A two-dimensional donor with Rashba coupling, in a Zeeman field

In effective atomic units, H = ½p² + (σ_xp_y − σ_yp_x) − 0.25σ_z − 1/r, with Pauli matrices σ. Enclose E, the lowest level with J_z = L_z + σ_z/2 = 1/2, in the 2D continuum.

Bounds, including intermediate ones, are rounded outwards (lower ones down, upper ones up), and each ε up to which W ≥ 0 is proved is rounded down. Gaps and percentages come from the printed numbers.

Without the attraction, H₀ has the lowest band ½p² − √(p_y² + p_x² + 0.25²). At its minimum the spin makes an angle with the field whose cosine is 0.25, and the energy is E₀ = −1²/2 − 0.25²/2 = −0.53125.

Absorbing the coupling into a matrix gauge field costs at most (1 + 1)/2, so the diamagnetic inequality gives E ≥ −2 − 1 − 0.25 = −3.25. Giving 0.33p² to the attraction puts its lowest level in this sector, n = 1/2, at −2/0.66. Then the band of H₀ − 0.33p² starts at −1²/0.68 − 0.34·0.25²/2 ≥ −1.482. Together, E ≥ −4.513. From above, the trial function e^(−λr) with n, m, spin = 1/2, 0, ↑ has ⟨H⟩ = 0.5λ² − 2λ − 0.25, and λ = 2 gives E ≤ −2.25.

To prove E ≥ ε, show that H − ε has no negative eigenvalue. For a share t of the kinetic energy, write H − ε = [t(p² + λ²)/2 − 1/r] + W. The bracket is diagonal in the Sturmians, which are Coulomb functions with the common exponent λ and ⟨1/r⟩ = 1. Its entries are tλn − 1, with n = radial nodes + |m| + ½, so only the first few are negative. If W ≥ 0, then W ≥ WP(PWP)⁻¹PW for any projector P (Aronszajn), and with P on a few Sturmians that leaves a finite matrix. For one function φ, with w = ⟨s, Wφ⟩ on each Sturmian s, the determinant changes sign, so that one negative eigenvalue is lifted, if ⟨φ, Wφ⟩ + Σw²/(tλn − 1) < 0. Sturmians left out of a table have w = 0.

Take t = 0.606, λ = 2.5 and ε = −3.19. Then the band of H₀ − 0.303p² starts at −1²/0.788 − 0.394·0.25²/2 ≥ −1.28135. That is at least ε + tλ²/2 = −1.29625, so W ≥ 0. For the single Sturmian φ with n, m, spin = 1/2, 0, ↑,
  Wφ = [0.4925/r + 0.065 + (σ_xp_y − σ_yp_x) − 0.25σ_z]φ.
The table has each operator's element between s and φ at λ = 1. By scaling, w is their sum with the weights 0.065/2.5 = 0.026, 1 and −0.25/2.5 = −0.1, plus 0.4925 for s = φ.
s (n, m, spin) | overlap | σ_xp_y − σ_yp_x | σ_z | w | tλn − 1 | w²/(tλn − 1)
1/2, 0, ↑ | 1/2 | 0 | 1/2 | 0.4555 | −0.2425 | −0.8556
3/2, 0, ↑ | −1/2 | 0 | −1/2 | 0.03700 | 1.2725 | 0.0011
3/2, 1, ↓ | 0 | √2/2 | 0 | 0.7071 | 1.2725 | 0.3929
The last column and ⟨φ, Wφ⟩ = 0.4555 add up to −0.0061 < 0. That lifts the bracket's only negative entry, so E ≥ −3.19.

A mixture φ = Σ c·s does better, at t = 0.58, λ = 2.5 and ε = −3.07. Then the band of H₀ − 0.29p² starts at −1²/0.84 − 0.42·0.25²/2 ≥ −1.20361. That covers ε + tλ²/2 = −1.2575. With ⟨X⟩ for ⟨s, Xφ⟩ at λ = 2.5,
  w = ⟨s, Wφ⟩ = 1.05·n·c − 0.055⟨1⟩ + ⟨σ_xp_y − σ_yp_x⟩ − 0.25⟨σ_z⟩.
s (n, m, spin) | c | ⟨1⟩ | ⟨σ_xp_y − σ_yp_x⟩ | ⟨σ_z⟩ | w | tλn − 1 | w²/(tλn − 1)
1/2, 0, ↑ | 5 | 1.000 | −0.7071 | 1.000 | 1.613 | −0.275 | −9.461
3/2, 0, ↑ | 0 | −1.000 | 0 | −1.000 | 0.3050 | 1.175 | 0.07917
3/2, 1, ↓ | −1 | −0.6000 | 3.536 | 0.6000 | 1.844 | 1.175 | 2.894
5/2, 0, ↑ | 0 | 0 | 0.7071 | 0 | 0.7071 | 2.625 | 0.1905
5/2, 1, ↓ | 0 | 0.3464 | 0 | −0.3464 | 0.06755 | 2.625 | 0.0017
Here Σ cw = 6.221 and the last column sums to −6.296. Their total is negative, so E ≥ −3.07.

Now P takes all Sturmians with n ≤ N. The upper bound is Rayleigh–Ritz's in the same shells, with its own λ, and both are checked in interval arithmetic.
N | functions | λ | t | lower | upper | gap/binding | seconds, given λ
1/2 | 1 | 2.5 | 0.606 | −3.18 | −2.25 | 0.37 | 0.01
3/2 | 3 | 2.5 | 0.585 | −3.0526 | −3.016 | 0.015 | 0.01
5/2 | 5 | 2.5 | 0.584 | −3.04509 | −3.0423 | 0.0011 | 0.01
9/2 | 9 | 2.5 | 0.584 | −3.0445492 | −3.0445408 | 3.3e-6 | 0.01
13/2 | 13 | 2.5 | 0.58 | −3.044547608 | −3.044547585 | 9.2e-9 | 0.009
The binding energy obeys 2.513297585 ≤ E₀ − E ≤ 2.513297608, and relative gaps use its lower end. The earlier lower bounds fall short of the best upper one by 8.2% (diamagnetic inequality), 58% (shared kinetic energy), 5.8% (one-function projection) and 1.0% (mixture).

Perturbation theory from −2 adds −0.25 at first order, and −1 (|m| = 1) at second order. Its total, −3.250, is below the best lower bound by 8.2% of the binding energy.

At N = 5/2 and λ = 2.5, a small t leaves more Sturmians with tλn < 1, and a large t makes W ≥ 0 fail sooner:
t | 1/(tλ) | W ≥ 0 is proved up to ε = | lower
0.06 | 6.67 | −0.749 | none found
0.1 | 4.00 | −0.897 | none found
0.3 | 1.33 | −1.674 | −3.0513
0.584 | 0.685 | −3.040 | −3.04509
0.79 | 0.506 | −4.857 | −4.86

The best Ritz function's moments (uncertified), with the first trial's in brackets, are ⟨1/r⟩ ≈ 4.24 (4.00), ⟨r⟩ ≈ 0.459 (0.500), ⟨σ_xp_y − σ_yp_x⟩ ≈ −1.51 (0) and ⟨σ_z⟩ ≈ 0.678 (1.00). The weights of abs(m) = 0 and 1 are 0.8390 and 0.1610.

Other levels, bounded the same way:
sector | level | lower | upper | level − E ≥ | ≤
J_z = −1/2 | 1 | −2.7395 | −2.7394 | 0.3050 | 0.3052
J_z = 3/2 | 1 | −1.1366 | −1.1365 | 1.9079 | 1.9081
J_z = −3/2 | 1 | −1.0739 | −1.0738 | 1.9706 | 1.9708

The sector's lowest level of H + gσ_z is concave in g, and its slope is the mean ⟨σ_z⟩. So the chords between lower bounds at ±g and E ≤ −3.044547585 enclose that mean.
g | lower at g | lower at −g | mean ≥ | ≤
0.07 | −2.997663138 | −3.092566799 | 0.669 | 0.686
0.007 | −3.039806895 | −3.049299663 | 0.6772 | 0.6789
0.0008 | −3.044005236 | −3.045090127 | 0.67793 | 0.67818